An image state above a polarizable sheet in a pressing field

A sheet with screening length r₀ = 400 gives v = 0.25/z − 0.25∫₀^∞ e^(−t) dt/(z + 200t). In atomic units H = −½ d²/dz² + V on the continuum z > 0, with a hard wall at 0 and V = −v + 0.001z. Enclose E, the second level.

Bounds are rounded outwards (lower ones down, upper ones up), and coefficients so as to raise the parabola. Gaps and percentages come from the printed numbers.

Near 0, v ≈ 0.25/z − 0.00125 ln(112.3/z), and far out v ≈ 50/z² − 20000/z³. Since V ≥ −0.25/z, the Coulomb level with one node, n = 2, gives E ≥ −0.25²/(2·2²) = −1/128. V is concave in z², so it lies below the parabola −0.00573 + 0.00003938z² that touches at z = 20. Its frequency is ω = √0.00007876, so E ≤ −0.00573 + 3.5ω ≤ 0.02534.

Some values, each from the unrounded v:
z | z·v | V | parabola
0.5 | 0.247 | −0.493 | −0.00572
2 | 0.240 | −0.118 | −0.00557
4 | 0.233 | −0.0542 | −0.00510
8 | 0.222 | −0.0198 | −0.00321
10 | 0.218 | −0.0118 | −0.00179
20 | 0.200 | 0.0100 | 0.0100
40 | 0.175 | 0.0356 | 0.0573
80 | 0.145 | 0.0782 | 0.246

Temple's E ≥ ⟨H⟩ − variance/(ρ − ⟨H⟩) needs a floor ρ under all but two levels. Counting nodes in a staircase below V gives ρ = 0.0293.

Lehmann's and Ritz's bounds from z (1 + (α − 0.25)z)exp(−αz), with a geometric sequence of α chosen afresh in each row. The moments (uncertified) are Ritz's, and the variance is that of the mixture with the highest Temple bound. Gaps are relative to the last ⟨v⟩.
functions | first α | ratio | ⟨z⟩ | ⟨v⟩ | variance | lower | upper | gap/⟨v⟩ | seconds, given the α
2 | 0.2 | 1.3 | 17.1 | 0.0209 | 8.1e-6 | 0.01317 | 0.01370 | 0.024 | 0.01
3 | 0.15 | 1.2 | 16.1 | 0.0223 | 7.2e-6 | 0.01327 | 0.01344 | 0.0076 | 0.01
4 | 0.2 | 1.2 | 15.7 | 0.0225 | 7.6e-6 | 0.013308 | 0.013393 | 0.0038 | 0.02
6 | 0.2 | 1.2 | 15.7 | 0.0224 | 2.0e-8 | 0.0133464 | 0.0133475 | 4.9e-5 | 0.02
9 | 0.2 | 1.2 | 15.7 | 0.0224 | 1.4e-8 | 0.01334714 | 0.01334737 | 1.0e-5 | 0.03
13 | 0.08 | 1.2 | 15.7 | 0.0224 | 1.0e-10 | 0.0133473050 | 0.0133473112 | 2.8e-7 | 0.04

So 0.0133473050 ≤ E ≤ 0.0133473112. Half of the variance comes from z < 29 with two functions, and from z < 16 with 13. Relative to ⟨v⟩, the earlier lower bound falls short of the best upper one by 94% (Coulomb).

Varying the pressing field:
the pressing field | parabola | lower | upper
0.00035 | 0.01081 | 0.002172 | 0.002173
0.0007 | 0.01913 | 0.008455 | 0.008456
0.001 | 0.02534 | 0.013347 | 0.013348
0.0014 | 0.03285 | 0.019402 | 0.019404
0.0028 | 0.05537 | 0.038075 | 0.038078